Error bounds on the electric field gradient at N′ in isodiazene

Isodiazene, H₂NN, is planar (yz), with N–N′ in that order along the twofold axis z. It has N–H = 1.06 Å, N–N′ = 1.21 Å and ∠HNN′ = 125°. Ĥ is the Coulomb Hamiltonian of 10 electrons (6 more are frozen) in 9 orbitals: 4a₁² 1b₂² 5a₁² 1b₁² 2b₂² of Hartree–Fock (RHF) in cc-pVDZ, and the 4 virtual combinations closest to the STO-3G space. Its rounded integrals define a finite-basis problem, not the continuum one. Energies are in mEh, with totals counted from E(RHF) = −109.974 Eh. The Fock levels are 4a₁ −936 (52% on N), 1b₂ −730 (56% on N), 5a₁ −573 (83% on N′), 1b₁ −537 (75% on N), 2b₂ −346 (82% on N′), 2b₁ 255 (75% on N′), 6a₁ 460 (61% on H), 3b₂ 574 (52% on H) and 7a₁ 903 (52% on N′). Percentages are uncertified weights of orbitals on sets of like atoms and, below, of vectors in excitations i → a of the RHF determinant (only the largest are listed).

ψ is the lowest of 1408 ¹A₁ states (in C₂v), and A is the electric field gradient at N′, Σq(3x² − r²)/r⁵ over all other charges q, about that nucleus (in a.u.). Operators are projected on these states. Enclose ⟨A⟩ in ψ from the means E, a and standard deviations σ, Δ of Ĥ, A in trial states φ: configuration interaction truncated by excitation rank. A sharp floor under the second level may be used. Bounds are rounded outwards. Widths are taken from the printed bounds; other table entries, intermediate steps and diagnostics use unrounded values.

As an exception, ratios quoted in the text come from the printed numbers. Bounds on sin θ are rounded up, and the worst-case cos θ down.

The one-electron matrix of A has the rounded eigenvalues −2.81, −0.03, 0.02 (×2), 0.03, 0.07 (×2), 1.14, 1.71, and the nuclei and frozen electrons add −0.09. Filling the unrounded ones from either end with 5 pairs gives A₋ = −5.7 ≤ A ≤ A₊ = 6. Shell by shell, RHF gives −0.0948 (nuclei and frozen electrons) + 2×0.0398 (4a₁) + 2×0.1629 (1b₂) + 2×0.5557 (5a₁) − 2×0.3944 (1b₁) + 2×0.8935 (2b₂) ≈ 2.420. The determinant's Δ² = 2×1.01² (1b₁ → 2b₁) + 2×0.761² (5a₁ → 7a₁) + 2×0.334² (2b₂ → 3b₂) + 2×0.227² (5a₁ → 6a₁) + … ≈ 1.88², and its σ² = 419² is 12% 5a₁ 1b₁ → 2b₁ 7a₁, 10% 1b₁² → 2b₁² and 9.6% 4a₁ 1b₂ → 6a₁ 3b₂. The second ¹A₁ level (89% 2b₂² → 2b₁²), rounded down, is β = 215. A verified Cholesky factorization of Ĥ − β plus a rank-one term proves that only ψ lies below it (this step needs the whole matrix, and is not timed below).

Write ψ = φ cos θ + χ sin θ, with χ ⊥ φ. Any admixture of levels above β adds to the spread of φ's energy, so (Temple, Eckart) tan θ ≤ σ/(β − E), which for CISD is 134.5/(215 + 94.7): at worst, sin θ = 0.3984 and cos θ = 0.9172. If B ⪰ 0 has mean b in φ, Cauchy–Schwarz gives ⟨B⟩ ≥ ⟨ψ|B|φ⟩²/b ≥ (b cos θ − Δ sin θ)²/b for a positive bracket (Weinhold). Here a = 2.01 and Δ = 2.067. For B = A + 5.7 the bracket is 7.71×0.9172 − 2.067×0.3984 = 6.25, so ⟨A⟩ ≥ −5.7 + 6.25²/7.71 ≈ −0.7. For B = 6 − A the bracket is 3.99×0.9172 − 2.067×0.3984 = 2.84, so ⟨A⟩ ≤ 6 − 2.84²/3.99 ≈ 4.0.

The same steps for each trial state, with the milliseconds taken to find it, give:
φ | dimension | ms | E | σ | a | Δ | sin θ ≤ | lower | upper
RHF | 1 | <0.1 | 0.0 | 419 | 2.42 | 1.88 | 0.890 | −5.2 | A₊
CISD | 73 | 0.5 | −94.7 | 135 | 2.01 | 2.07 | 0.399 | −0.7 | 4.0
CISDT | 289 | 3 | −96.8 | 115 | 2.00 | 2.06 | 0.347 | −0.3 | 3.7
CISDTQ | 737 | 34 | −100.8 | 24.6 | 1.96 | 2.08 | 0.0778 | 1.59 | 2.31
CISDTQ5 | 1144 | 120 | −100.9 | 15.3 | 1.96 | 2.08 | 0.0484 | 1.74 | 2.17
CISDTQ56 | 1357 | 200 | −100.9 | 1.98 | 1.960 | 2.08 | 0.00627 | 1.933 | 1.986

The RHF value, 2.4203, is first excluded by CISDTQ, and CISDTQ56 proves that correlation in this space lowers ⟨A⟩ by 0.434 to 0.488 a.u. ⟨A⟩ is positive, as CISDTQ is the first to prove. The width at CISDTQ56 is 12% of 0.460, the distance from RHF's 2.420 to the uncertified true 1.960.

Diagonalization (uncertified) gives E₀ = −100.93 and ⟨A⟩ = 1.9597, and locates the slack. For some of the trial states, the table compares the bound on sin θ that an exact E₀ would allow with the true value, and then shows what the error χ is made of and how much it changes ⟨A⟩:
φ | E − E₀ | Eckart's √((E − E₀)/(β − E₀)) | true sin θ | χ | unsigned cosine of χ and (A − a)φ | linear term, sin 2θ ⟨χ, Aφ⟩ | ⟨A⟩ − a
CISD | 6.2 | 0.15 | 0.053 | 47% quadruples | 0.22 | −0.049 | −0.055
CISDT | 4.1 | 0.12 | 0.040 | 86% quadruples | 0.20 | −0.033 | −0.037
CISDTQ | 0.14 | 0.021 | 0.0059 | 65% 5-fold excitations | 0.041 | −0.0010 | −0.0011
CISDTQ5 | 0.049 | 0.013 | 0.0033 | 96% 6-fold excitations | 0.038 | −0.00052 | −0.00056
CISDTQ56 | 0.00068 | 0.0015 | 0.00035 | 83% 7-fold excitations | 0.0041 | −6.0×10⁻⁶ | −6.3×10⁻⁶

At CISDT, the bound on sin θ is 8.7 times the truth: it allows for an error only 316 above E₀, while the root-mean-square excitation is 2910. For CISDT, (A − a)φ is 86% singles and χ mainly quadruples, and taking the two as parallel overstates the linear term 5.0-fold.

With CISDTQ56's sin θ ≤ 0.00627, other observables are bounded too:
observable | range | RHF | a | Δ | lower | upper
kinetic energy, ½Σp² over the 10 active electrons (in Eh) | [14.3, 31.1] | 16.876 | 17.006 | 1.90 | 16.982 | 17.031
dipole moment μ_z, Σqz over all charges q, about the centre of nuclear charge (in D) | [−26.1, 34.2] | −3.42 | −3.43 | 5.34 | −3.51 | −3.36

Varying N–N′, with new orbitals, CISDTQ56 gives:
N–N′ | β − E | σ | sin θ ≤ | range | a | Δ | lower | upper
1.10 Å | 407 | 1.80 | 0.00442 | [−5.8, 6.3] | 1.863 | 2.21 | 1.843 | 1.883
1.21 Å | 316 | 1.98 | 0.00627 | [−5.7, 6] | 1.960 | 2.08 | 1.933 | 1.986
1.30 Å | 260 | 2.19 | 0.00843 | [−5.6, 5.8] | 1.988 | 2.00 | 1.953 | 2.022
1.50 Å | 176 | 2.87 | 0.0163 | [−5.6, 5.5] | 1.92 | 1.92 | 1.85 | 1.99